Anisotropic Rabi model: which of two sectors lies lower

A doublet (σz = ±1, σ₊ = σ₋† = |↑⟩⟨↓|) couples to an untruncated oscillator a. In units of a's quantum,
H = a†a + 0.5σz + 0.8(aσ₊ + a†σ₋) + (a†σ₊ + aσ₋).
E₁ is the lowest energy among the states that H connects to |0,↓⟩ (no quanta), and E₂ the same for |0,↑⟩. Enclose E₂ − E₁.

Bounds, which may include a small safety margin, are rounded outwards (lower ones down, upper ones up), and pivots are rounded down. Gaps come from the printed numbers.

First sector. aσ₊ annihilates |0,↓⟩, and a†σ₊ and a†σ₋ alternately generate |0,↓⟩, |1,↑⟩, |2,↓⟩, |3,↑⟩, |4,↓⟩, …. In this chain d(n) = ⟨n|H|n⟩ and β(n) = ⟨n−1|H|n⟩², counting sites from 0.
|2j,↓⟩: d(2j) = 2j − 0.5, β(2j) = 0.64(2j).
|2j+1,↑⟩: d(2j+1) = (2j+1) + 0.5 = 2j + 1.5, β(2j+1) = 2j+1.
Thus d = −0.5, 1.5, 1.5, 3.5, 3.5, 5.5, 5.5, 7.5, … and β = 0, 1, 1.28, 3, 2.56, 5, 3.84, 7, ….

Second sector. aσ₋ annihilates |0,↑⟩, and a†σ₋ and a†σ₊ alternately generate |0,↑⟩, |1,↓⟩, |2,↑⟩, |3,↓⟩, |4,↑⟩, ….
|2j,↑⟩: d(2j) = 2j + 0.5, β(2j) = 2j.
|2j+1,↓⟩: d(2j+1) = (2j+1) − 0.5 = 2j + 0.5, β(2j+1) = 0.64(2j+1).
Thus d = 0.5, 0.5, 2.5, 2.5, 4.5, 4.5, 6.5, 6.5, … and β = 0, 0.64, 2, 1.92, 4, 3.2, 6, 4.48, ….

In the first sector, ψ = (20, −11, 7, −3, 1) has Σψ² = 580 and Σdψ² = −200 + 181.5 + 73.5 + 31.5 + 3.5 = 90, and the links subtract 2(220√1 + 77√1.28 + 21√3 + 3√2.56) ≥ 696.57, so ⟨H⟩ ≤ (90 − 696.57)/580 ≤ −1.045. For any weight q > 0, a link can lower the energy by at most qψ(n)² + (β/q)ψ(n−1)², by a completed square. So H ≥ diag R, with R(n) = d(n) − q(n) − β(n+1)/q(n+1) and q(0) = 0. In the second sector, q(2j) = 0.8(2j) and q(2j+1) = 0.8(2j+1) give
R(2j) = 2j + 0.5 − 0.8(2j) − 0.8 = 0.4j − 0.3,
R(2j+1) = 2j + 0.5 − 0.8(2j+1) − 1.25 = 0.4j − 1.55.
Beyond site 5, R(n) ≥ R(7) = −0.35 ≥ x = −0.796, so there the pivots of H − x, eliminated inwards by p(n) = d(n) − x − β(n+1)/p(n+1), are at least q(n). From q(6) = 4.8, rounding down:
p(5): 5.296 − 6/4.8 → 4.046
p(4): 5.296 − 3.2/4.046 → 4.505
p(3): 3.296 − 4/4.505 → 2.408
p(2): 3.296 − 1.92/2.408 → 2.498
p(1): 1.296 − 2/2.498 → 0.495
p(0): 1.296 − 0.64/0.495 → 0.003
All are positive, so E₂ ≥ −0.796 > −1.045 ≥ E₁.

Conversely, for E₂, ψ = (31, −50, 28, −16, 7, −2) has Σψ² = 4554 and Σdψ² = 480.5 + 1250 + 1960 + 640 + 220.5 + 18 = 4569, and the links subtract 2(1550√0.64 + 1400√2 + 448√1.92 + 112√4 + 14√3.2) ≥ 8179.4, so ⟨H⟩ ≤ (4569 − 8179.4)/4554 ≤ −0.792. For E₁, q(2j) = 0.8(2j) and q(2j+1) = 0.8(2j+1) give
R(2j) = 2j − 0.5 − 0.8(2j) − 1.25 = 0.4j − 1.75,
R(2j+1) = 2j + 1.5 − 0.8(2j+1) − 0.8 = 0.4j − 0.1.
Beyond site 4, R(n) ≥ R(6) = −0.55 ≥ x = −1.051, and from q(5) = 4:
p(4): 4.551 − 5/4 → 3.301
p(3): 4.551 − 2.56/3.301 → 3.775
p(2): 2.551 − 3/3.775 → 1.756
p(1): 2.551 − 1.28/1.756 → 1.822
p(0): 0.551 − 1/1.822 → 0.002
Hence 0.249 ≤ E₂ − E₁ ≤ −0.792 + 1.051 = 0.259.

With more digits, and the two gaps' sum relative to the splitting of about 0.254:
last site kept | E₁ | E₂ | both gaps/splitting | decided | time
1 | [−1.35, −0.91] | [−1.15, −0.29] | 5.1 | no | 6 ms
2 | [−1.11, −1.00] | [−1.15, −0.67] | 2.3 | no | 5 ms
4 | [−1.0495, −1.0458] | [−0.7952, −0.7877] | 0.044 | yes | 7 ms
6 | [−1.048030, −1.047965] | [−0.79438, −0.79419] | 0.0010 | yes | 8 ms
8 | [−1.04800753, −1.04800688] | [−0.7943550, −0.7943526] | 1.2e-5 | yes | 9 ms
So 0.2536518 ≤ E₂ − E₁ ≤ 0.2536550 from the last row, against 1 without the coupling. The last row's upper states have ⟨a†a⟩ ≈ 0.442 and ⟨σz⟩ ≈ −0.552, against ⟨a†a⟩ ≈ 1.12 and ⟨σz⟩ ≈ −0.211 (uncertified).

With the couplings scaled by λ:
λ | E₂ − E₁
0.25 | [0.800, 0.801]
0.5 | [0.604, 0.605]
0.75 | [0.418, 0.419]
1 | [0.253, 0.254]
1.25 | [0.126, 0.127]
1.5 | [0.0497, 0.0498]
2 | [0.00382, 0.00383]